19 strictly correlated electrons in a harmonic dot

In the continuous plane, 19 electrons have the angle-averaged density ρ of oscillator orbitals of unit length. By radial nodes and angular momentum, the occupations are 2 in (0, 0), 4 in (0, 1), 4 in (0, 2), 2 in (1, 0), 4 in (0, 3) and 3 in (1, 1). Pairs at distance d repel with w = 1/d. V is the least mean repulsion of any plan, a joint distribution of the 19 positions with density ρ.

Bounds on V are rounded outwards (lower ones down, upper ones up), and percentages come from the printed numbers unless stated otherwise.

A first bound uses only ∫r²ρ = 2·1 + 4·2 + 4·3 + 2·3 + 4·4 + 3·4 = 56. As Σ_{i<j} d² = 19Σ|r_i|² − |Σr_i|², the mean d² of the 171 pairs is at most (1/9)·56 ≈ 6.22, and since w is falling and convex in d², V is at least 171 times w at that d²: V ≥ 68.5.

Upper bounds. The mean number N(r) within r is 1, 2, … at r = 0.491, 0.693, 0.854, 0.995, 1.12, 1.24, 1.35, 1.46, 1.55, 1.65, 1.74, 1.84, 1.93, 2.03, 2.14, 2.26, 2.42, 2.64. Cut ρ into 1900 thin annuli of equal weight, deal them into 100 equally likely configurations, optimize each one's angles and rotate it at random. Placing electrons at N(r) = t, 1 + t, 2 + t, … for 0 < t < 1 gives V ≤ 91.997, the zigzag t, 2 − t, 2 + t, 4 − t, 4 + t, … gives 91.898, and annealing the deal gives 91.825 (7 s).

Lower bounds. Suppose w ≥ g = u(r) + u(r′) + Σ_{l≤L} K_l(r, r′) cos lθ at all radii and mutual angles θ, where each kernel K_l is positive semidefinite. Summed over all pairs and self-pairs, its term is a sum of squared multipole moments, which average at least those of ρ (zero for l > 0). So V ≥ 18∫ρu + ½∬ρρK₀ − ½Σ∫ρK_l(r, r). A semidefinite program finds g in 20 radial splines, and interval arithmetic checks it everywhere, lowering it slightly where needed. Gaps to the best plan are relative to its repulsion:
L | unknowns | V ≥ | gap | time | g at r = r′ = 1.6
0 | 210 | 59.909 | 35% | 4 s | 0.312
1 | 420 | 77.846 | 15% | 8 s | 0.441 + 0.193 cos θ
2 | 630 | 85.206 | 7.2% | 7 s | 0.518 + 0.310 cos θ + 0.104 cos 2θ
3 | 840 | 88.653 | 3.5% | 8 s | 0.571 + 0.394 cos θ + 0.173 cos 2θ + 0.064 cos 3θ
4 | 1050 | 90.341 | 1.6% | 9 s | 0.609 + 0.452 cos θ + 0.223 cos 2θ + 0.105 cos 3θ + 0.038 cos 4θ
6 | 1470 | 91.538 | 0.31% | 11 s | 0.656 + 0.530 cos θ + 0.287 cos 2θ + 0.158 cos 3θ + 0.082 cos 4θ + 0.039 cos 5θ + 0.013 cos 6θ
8 | 1890 | 91.741 | 0.091% | 15 s | 0.677 + 0.564 cos θ + 0.316 cos 2θ + 0.184 cos 3θ + 0.104 cos 4θ + 0.055 cos 5θ + 0.027 cos 6θ + 0.011 cos 7θ + 0.003 cos 8θ
12 | 2730 | 91.751 | 0.081% | 32 s | 0.678 + 0.567 cos θ + 0.319 cos 2θ + 0.186 cos 3θ + 0.106 cos 4θ + 0.057 cos 5θ + 0.029 cos 6θ + 0.012 cos 7θ + 0.004 cos 8θ + 0.001 cos 9θ
Terms of g under 0.0005 in size are left out.

So 91.751 ≤ V ≤ 91.825. What follows is uncertified. In the best plan, multipole fluctuations account for 3% of the unrounded gap (l = 0), 7% (l = 1), 3% (l = 2), 5% (l = 3), 3% (l = 4), 3% (l = 5) and 2% (l = 6). The rest is any other l, w − g on the plan's pairs, and discretization.

The bound's derivative approximates the Kantorovich potential v = δV/δρ; a trap −v would balance the repulsion. The last three columns are averages over the best plan, for an electron at r and for the count within r:
r | N(r) | ρ | v − v(3.1) | r² × outward force | distance to nearest neighbour | count's variance
0.22 | 0.20 | 1.3 | 7.42 | 0.02 | 0.88 | 0.2
0.38 | 0.59 | 1.3 | 7.30 | 0.12 | 0.90 | 0.2
0.79 | 2.58 | 1.3 | 6.74 | 1.08 | 0.93 | 0.6
1.1 | 4.81 | 1.2 | 6.06 | 3.01 | 0.91 | 0.6
1.3 | 6.52 | 1.1 | 5.53 | 4.83 | 0.92 | 0.4
1.5 | 8.44 | 1.1 | 4.91 | 7.41 | 0.92 | 0.9
1.7 | 10.54 | 1.0 | 4.22 | 10.41 | 0.99 | 0.8
1.9 | 12.68 | 0.87 | 3.49 | 13.32 | 1.0 | 0.6
2.1 | 14.64 | 0.69 | 2.77 | 15.65 | 1.0 | 0.4
2.3 | 16.25 | 0.48 | 2.09 | 17.29 | 1.1 | 0.6
2.8 | 18.43 | 0.12 | 0.666 | 19.06 | 1.4 | 0.3
3.1 | 18.83 | 0.038 | 0 | 19.41 | 1.6 | 0.1

How closely the rounded series for g follow w at r = r′ = 1.6 (rounded and not yet lowered, they can slightly exceed it):
θ | w | L = 1 | L = 2 | L = 4 | L = 12
15° | 2.394 | 0.627 | 0.908 | 1.332 | 1.695
30° | 1.207 | 0.608 | 0.838 | 1.093 | 1.185
45° | 0.817 | 0.577 | 0.737 | 0.816 | 0.814
60° | 0.625 | 0.538 | 0.621 | 0.600 | 0.624
75° | 0.513 | 0.491 | 0.508 | 0.478 | 0.512
90° | 0.442 | 0.441 | 0.414 | 0.424 | 0.440
105° | 0.394 | 0.391 | 0.348 | 0.392 | 0.393
120° | 0.361 | 0.345 | 0.311 | 0.358 | 0.362
150° | 0.324 | 0.274 | 0.302 | 0.310 | 0.322
180° | 0.312 | 0.248 | 0.312 | 0.313 | 0.313

Each program's dual is a relaxed pair distribution. In any plan 19 + 2⟨Σ_{i<j} cos lθ⟩ is a mean square, but these distributions need to keep it nonnegative only for l ≤ L:
l | L = 1 | L = 2 | L = 4 | L = 12 | plan
1 | 0.1 | 0.2 | 0.1 | 0.1 | 0.1
2 | −315 | 0.6 | 1.1 | 0.8 | 0.6
3 | 72 | −302 | 0.5 | 3 | 4
4 | 337 | 87 | 5 | 1.5 | 1.2
5 | −66 | 48 | −255 | 1.0 | 2.2
6 | −273 | 301 | 106 | 23 | 24